Density-matrix bounds for the beryllium hydride dimer (Be₂H₄) as its Be1–H3 and Be2–H4 bonds stretch, (4e, 6o)

The model geometry is planar D2h, with these bond lengths in Å: Be1–H1, Be1–H2, Be2–H1, Be2–H2 1.50; Be1–H3, Be2–H4 1.34. Angle: Be2–H1–Be1 86°. From there Be1–H3 and Be2–H4 are set to r = 1.1, 1.34, 1.6, 1.9, 2.3, 2.7 and 3.4 Å, the pieces moving rigidly. At each point H is the Coulomb Hamiltonian of 4 electrons in the 6 natural orbitals of a ¹Ag CASSCF/cc-pVDZ solution, with 4 inner orbitals (2 ag, 1 b₁u, 1 b₂u) kept full. This finite model is defined by its integrals in double precision, and its lower bounds say nothing about the continuum.

Orbitals at 1.34 Å (D2h labels; main atomic weights; outer means beyond the valence shells):
1 (b₁u): σ(Be1–H3, Be2–H4); H3/H4 1s 67%, Be 2s 27%
2 (ag): σ(Be1–H3, Be2–H4); H3/H4 1s 72%, Be 2s 15%
3 (b₁u): σ*(Be1–H3, Be2–H4); Be 2s 51%, H3/H4 1s 31%
4 (ag): σ*(Be1–H3, Be2–H4); Be 2p 43%, Be 2s 28%
5 (b₂g), 6 (b₃u): partly outer

E(r) is H's lowest singlet eigenvalue, in millihartree (mEh) from −31.573 hartree. The correlation energy will mean its depth below the restricted Hartree–Fock solution of H that is reached from Φ, the closed-shell determinant of these orbitals with most weight in that state. How do the lower bounds hold up along this path, and do MP2 or coupled cluster fall below them?

Energy bounds are rounded outwards (lower ones down, upper ones up), and MP2, CCSD and CCSD(T) energies towards E. The bounds' gaps, and the percentages that follow, come from the printed numbers, and are rounded up where marked ≤.

⟨H⟩ is linear in the one- and two-electron density matrices (the moments), so its minimum under conditions that every state obeys is a lower bound, here certified in interval arithmetic. The minimizing moments are called the optimum. With annihilators a, occupations n = a†a and their total N, ⟨B†B⟩ ≥ 0 for any linear combination B of monomials aa (D), a†a† (Q) or a†a (G). For aaa (T1) or a†aa (T2), the three-electron terms cancel in ⟨B†B + BB†⟩ ≥ 0. The moments are spin-invariant, and obey the sum rules ⟨X(N − 4)⟩ = ⟨XS_z⟩ = 0 for X = 1 or a†a.

Full CI gives the trial state Ψ (¹Ag), which is numerically exact, so the gaps below are the lower bounds' own slack.
r | natural occupations | weight of Φ | correlation energy | E ≤
1.1 Å | 1.98 1.98 0.01 0.01 0.01 0.01 | 0.98 | 37.4 | 9.256
1.34 Å | 1.97 1.97 0.02 0.02 0.01 0.01 | 0.97 | 38.9 | −39.012
1.6 Å | 1.96 1.96 0.03 0.03 0.01 0.01 | 0.96 | 44.4 | −15.544
1.9 Å | 1.94 1.93 0.07 0.06 0.00 0.00 | 0.94 | 55.1 | 40.942
2.3 Å | 1.87 1.86 0.15 0.12 0.00 0.00 | 0.87 | 78.2 | 116.461
2.7 Å | 1.75 1.73 0.28 0.24 0.00 0.00 | 0.75 | 113 | 172.459
3.4 Å | 1.47 1.39 0.62 0.51 0.00 0.00 | 0.51 | 198 | 220.362

Lower bounds, with each gap as a share of the correlation energy:
r | DQ | DQG | DQG+T1 | DQG+T1+T2
1.1 Å | 0.98 (22%) | 9.238 (0.048%) | 9.245 (0.029%) | 9.255 (≤ 0.0027%)
1.34 Å | −47.37 (21%) | −39.027 (0.039%) | −39.020 (0.021%) | −39.013 (≤ 0.0026%)
1.6 Å | −23.74 (18%) | −15.565 (0.047%) | −15.554 (0.023%) | −15.545 (≤ 0.0023%)
1.9 Å | 32.67 (15%) | 40.908 (0.062%) | 40.923 (0.034%) | 40.941 (≤ 0.0019%)
2.3 Å | −21.7 (177%) | 116.376 (0.11%) | 116.405 (0.072%) | 116.460 (≤ 0.0013%)
2.7 Å | −34 (183%) | 172.232 (0.20%) | 172.354 (0.093%) | 172.458 (≤ 0.00089%)
3.4 Å | −4 (113%) | 219.440 (0.47%) | 220.299 (0.032%) | 220.361 (≤ 0.00051%)
mean seconds | 0.02 | 0.04 | 0.07 | 0.2

Next is the DQG optimum, uncertified. An eigenvalue is the least value of a condition's mean square over B with coefficients of norm 1 (– if above −10⁻⁵).
r | DQG gap | largest difference from Ψ's occupations | T1 eigenvalue | T2 eigenvalue | gap closed by T1
1.1 Å | 0.018 | 0.0002 | −0.0015 | −0.0042 | 39%
1.34 Å | 0.015 | < 0.0001 | −0.00018 | −0.00029 | 47%
1.6 Å | 0.021 | 0.0001 | −0.00024 | −0.00032 | 52%
1.9 Å | 0.034 | 0.0003 | −0.00032 | −0.00049 | 44%
2.3 Å | 0.085 | 0.0008 | −0.00070 | −0.0021 | 34%
2.7 Å | 0.227 | 0.0024 | −0.0022 | −0.0070 | 54%
3.4 Å | 0.922 | 0.022 | −0.043 | −0.070 | 93%

At 3.4 Å, where the DQG gap is largest in mEh, Ψ has the leading weights |220000⟩ 0.508, |111100⟩ 0.204, |202000⟩ 0.098 (digits are occupations of that point's natural orbitals, in order). The DQG optimum violates T2, for example on orbitals 1, 2 [σ(Be1–H3, Be2–H4)] and 3 [σ*(Be1–H3, Be2–H4)]. Take B₁ = a†₂↓a₃↑a₁↑ and B₂ = a†₁↓a₃↑a₂↑ (braces are anticommutators).
rounded mean of | Ψ | DQG
{B₁†, B₁} = n₁↑(1−n₂↓)n₃↑ + (1−n₁↑)n₂↓(1−n₃↑) = n₂↓ − n₁↑n₂↓ + n₁↑n₃↑ − n₂↓n₃↑ | 0.148 | 0.206
{B₂†, B₂} = (1−n₁↓)n₂↑n₃↑ + n₁↓(1−n₂↑)(1−n₃↑) | 0.063 | 0.016
{B₁†, B₂} = −[n₃↑ + (1−n₃↑)]a†₁↑a†₁↓a₂↓a₂↑ = −a†₁↑a†₁↓a₂↓a₂↑ | −0.095 | −0.103
In the last column the cross term's size exceeds the Cauchy–Schwarz limit √(0.206×0.016) = 0.057. For B = B₁ + 2B₂, ⟨B†B + BB†⟩ = 0.206 + 4×0.016 − 4×0.103 = −0.142, against 0.020 in Ψ. Alone, this 2×2 block gives E ≥ 219.785, closing 37% of the gap.

That optimum also violates T1, for example on orbitals 1, 2 [σ(Be1–H3, Be2–H4)] and 4 [σ*(Be1–H3, Be2–H4)]. Take B₁ = a₄↑a₂↓a₂↑ and B₂ = a₄↑a₁↓a₁↑.
rounded mean of | Ψ | DQG
{B₁†, B₁} = n₂↑n₂↓n₄↑ + (1−n₂↑)(1−n₂↓)(1−n₄↑) = 1 − n₂↑ − n₂↓ − n₄↑ + n₂↑n₂↓ + n₂↑n₄↑ + n₂↓n₄↑ | 0.148 | 0.206
{B₂†, B₂} = n₁↑n₁↓n₄↑ + (1−n₁↑)(1−n₁↓)(1−n₄↑) | 0.063 | 0.016
{B₁†, B₂} = [n₄↑ + (1−n₄↑)]a†₂↑a†₂↓a₁↓a₁↑ = a†₂↑a†₂↓a₁↓a₁↑ | 0.095 | 0.103
In the last column the cross term's size exceeds the Cauchy–Schwarz limit √(0.206×0.016) = 0.057. For B = B₁ − 2B₂, ⟨B†B + BB†⟩ = 0.206 + 4×0.016 − 4×0.103 = −0.142, against 0.020 in Ψ. Alone, this 2×2 block gives E ≥ 219.783, closing 37% of the gap.

MP2, CCSD (iterated from the CISD amplitudes) and CCSD(T) are floating-point values for the same H, on the restricted Hartree–Fock solution that Φ relaxes to. A value below a lower bound is marked with the first rung that shows it. A – means that the method was not run, the reference being too poor, or did not converge. A ? means that the printed bounds do not decide. Unmarked values lie above E.
r | HOMO–LUMO gap (hartree) | MP2 | CCSD | CCSD(T)
1.1 Å | 1.12 | 21.0 | 9.256 ? | 9.255 ?
1.34 Å | 1.03 | −26.2 | −39.012 ? | −39.013 ?
1.6 Å | 0.82 | 0.6 | −15.543 | −15.545 ?
1.9 Å | 0.64 | 63.6 | 40.947 | 40.942 ?
2.3 Å | 0.47 | 153.2 | 116.473 | 116.449 < DQG+T1+T2
2.7 Å | 0.36 | 230.2 | 172.494 | 172.409 < DQG+T1+T2
3.4 Å | 0.24 | 321.2 | – | –
CCSD(T) is below this H's exact energy at 2.3 Å and 2.7 Å, at 2.7 Å by at least 172.458 − 172.409 = 0.049 mEh (0.043% of the correlation energy).

One point's lower bound and another's upper bound enclose E(3.4 Å) − E(1.34 Å), which the trial energies put at 259.374.
conditions | at least | at most | width over that
DQG | 219.440 − (−39.012) = 258.452 | 220.362 − (−39.027) = 259.389 | 0.36%
DQG+T1 | 220.299 − (−39.012) = 259.311 | 220.362 − (−39.020) = 259.382 | 0.027%
DQG+T1+T2 | 220.361 − (−39.012) = 259.373 | 220.362 − (−39.013) = 259.375 | 0.00077%
DQ proves that 1.34 Å is the lowest of these points in this orbital space.